Weighted clusters for a Kitaev–Γ-type model on a three-coordinated hexagonal net, K = (−1, −1), Γ = −0.3

Spins 1/2 with Pauli matrices σ = (X, Y, Z) sit on an infinite three-coordinated hexagonal net. Its 3D cell has twelve sites (A1 to A12), and A12(1,0,−1) is A12 shifted by (1,0,−1) cells. Each cell's 18 bonds form two symmetry classes:
class 1, K₁ = −1: x-bonds A1–A2, A3–A4, A5–A11, A6–A7, A8–A9, A10–A12(1,0,−1) (making dimers)
class 2, K₂ = −1: y-bonds A1–A6, A2–A7(−1,0,−1), A3–A11(0,1,1), A4–A5, A8–A12(1,1,−1), A9–A10(−1,0,1); z-bonds A1–A4(−1,−1,−1), A2–A3, A5–A10, A6–A9(0,−1,1), A7–A8, A11–A12 (making chains)
H = Σ K σᵞᵢσᵞⱼ + Γ Σ (σᵅᵢσᵝⱼ + σᵝᵢσᵅⱼ) counts each bond once, with Γ = −0.3. Here γ is the bond's own axis, and α and β are the other two. Bound the ground-state energy per site, e.

Bounds are rounded outwards (lower ones down, upper ones up). Gaps and percentages come from the printed numbers.

Let k₁, k₂ be the means of ⟨σᵞσᵞ⟩ over each class and g₁, g₂ those of ⟨σᵅσᵝ + σᵝσᵅ⟩ over each class. Then e = −0.5 k₁ − k₂ − 0.15 g₁ − 0.3 g₂. A symmetry that permutes the bonds' axes permutes X, Y and Z with them, by a rotation that includes time reversal if the permutation is odd. One bond is diagonal in Bell states, with levels 1, 1, −0.4, −1.6. Term by term, e ≥ −(3/2) × 1.6 = −2.4000.

Any state bounds e from above. These repeat a unit along the given cell vectors, perhaps with commuting or disjoint gates on top, so that interval arithmetic can evaluate them on the infinite lattice.
optimized unit | repeated by | e ≤
twelve unentangled spins | (1,0,0) (0,1,0) (0,0,1) | −0.8 + 10⁻⁶
twelve spins with 18 commuting gates exp(−iθSᶻSᶻ), one a bond, in local axes | (1,0,0) (0,1,0) (0,0,1) | −1.0768
one 13-site and one 11-site cluster | (1,0,0) (0,1,0) (0,0,2) | −1.0338
one 13-site and one 11-site cluster joined by four 4-site, two 3-site and one 2-site gate | (1,0,0) (0,1,0) (0,0,2) | −1.1452

For Anderson's cluster bound, spread one cell's total couplings, −6 for k₁, −12 for k₂, −1.8 for g₁ and −3.6 for g₂, over the matching terms in a cluster, to make an operator W. Averaged over its symmetry copies, ⟨W⟩ = 12e in the ground state, so e ≥ λ/12 for its lowest eigenvalue λ. The weights can be tuned, and other terms added with weights that cancel over equivalent places, since neither changes that average. These are four of 26 clusters tried with tuned weights, each the best trade-off of bound and simplicity in its size range, except III, picked as a weaker contrast:
I, a class-1 bond with its four neighbours: A1, A2, A3, A6, A7(−1,0,−1), A4(−1,−1,−1)
II, A1 with its three neighbours and four further sites: A1, A2, A6, A4(−1,−1,−1), A7, A3(−1,−1,−1), A9(0,−1,1), A5(−1,−1,−1)
III, a class-2 bond with two of its four neighbours and four further sites: A1, A6, A2, A7, A3, A8, A2(1,0,1), A7(−1,0,−1)
IV, A1 with its three neighbours and six further sites: A1, A2, A6, A4(−1,−1,−1), A3, A7(−1,0,−1), A7, A3(−1,−1,−1), A9(0,−1,1), A5(−1,−1,−1)

The table has certified lower bounds on e, with the number of free weights in brackets. The gap is from a row's best bound to the best trial state's energy, relative to that energy's magnitude, 1.1452.
cluster | sites | bonds by class | equal weights | tuned weights | added pair terms | added four-site terms | gap | seconds
I | 6 | 1+4 | −1.3442 | none free | −1.3429 (3) | none free | 17% | <0.1
II | 8 | 3+4 | −1.3504 | −1.2924 (4) | −1.2732 (66) | not run | 11% | 3
III | 8 | 2+5 | −1.3608 | −1.3417 (4) | −1.3167 (52) | not run | 15% | 2
IV | 10 | 3+6 | −1.3057 | −1.2550 (6) | not run | not run | 9.6% | 4
On IV, tuned weights close 32% of the gap from −1.3057.

Number the sites of IV from 1 to 10. Each row's terms share its weight evenly.
for | terms | equal weight | mean in a ground state of that W | tuned weight
k₁ | 1–2 | −2 | 0.400 | −3.6
k₁ | 3–7, 4–8 | −4 | 0.631 | −2.4
k₂ | 1–3, 1–4 | −4 | 0.441 | −7.1
k₂ | 2–5, 2–6 | −4 | 0.635 | −2.5
k₂ | 3–9, 4–10 | −4 | 0.599 | −2.4
g₁ | 1–2 | −0.6 | 0.890 | −1
g₁ | 3–7, 4–8 | −1.2 | 1.133 | −0.8
g₂ | 1–3, 1–4 | −1.2 | 0.740 | −2
g₂ | 2–5, 2–6 | −1.2 | 1.128 | −0.8
g₂ | 3–9, 4–10 | −1.2 | 1.255 | −0.8
Equal weights let k₂ be 0.441 on 1–3 but 0.635 on the equivalent 2–5. Tuning gives these two terms the weights −3.6 and −1.3, and both means become 0.539 in a mixture of the tuned W's lowest states. With these rounded weights, interval Cholesky factorization proves W ≥ −15.0621, so e ≥ −1.2552. The table's −1.2550 comes from a separate certificate, with the weights tuned to seven decimals.

The best lower bound is the table's entry for IV with tuned weights, whose certificate isn't printed. So −1.2550 ≤ e ≤ −1.1452, which is 0.3452 to 0.4550 below the unentangled state's −0.8. Diagonalizing 12 sites with periods (1,0,0) (0,1,0) (0,0,1) gives an uncertified −1.1542.
uncertified mean | optimum of cluster IV | best trial state | difference × coefficient in e
k₁ | 0.5388 | 0.4863 | 0.0263
k₂ | 0.5387 | 0.4811 | 0.0576
g₁ | 0.9931 | 0.9439 | 0.0074
g₂ | 0.9931 | 0.9313 | 0.0185
The last column adds up to 0.1098, which is cluster IV's gap.

Retuning cluster II, without added terms, at other values of Γ gives these bounds, beside its uncertified means:
Γ | e ≥ | k₁ | k₂ | g₁ | g₂
−0.9 | −2.2341 | 0.56 | 0.52 | 1.11 | 1.04
−0.7 | −1.9168 | 0.56 | 0.53 | 1.11 | 1.03
−0.5 | −1.6022 | 0.56 | 0.54 | 1.11 | 1.01
−0.1 | −0.9926 | 0.59 | 0.55 | 1.14 | 0.89
0.1 | −0.9926 | 0.59 | 0.55 | −1.14 | −0.89
0.5 | −1.6022 | 0.56 | 0.54 | −1.11 | −1.01
Used as a trial state at another Γ, the original ground state has energy e + (0.5 g₁ + g₂)(Γ + 0.3), which can't be below that row's bound. Since e ≤ −1.1452, Γ = −0.1 gives 0.5 g₁ + g₂ ≥ (−0.9926 + 1.1452)/0.2 ≥ 0.763 and Γ = −0.9 gives 0.5 g₁ + g₂ ≤ (−2.2341 + 1.1452)/(−0.6) ≤ 1.815.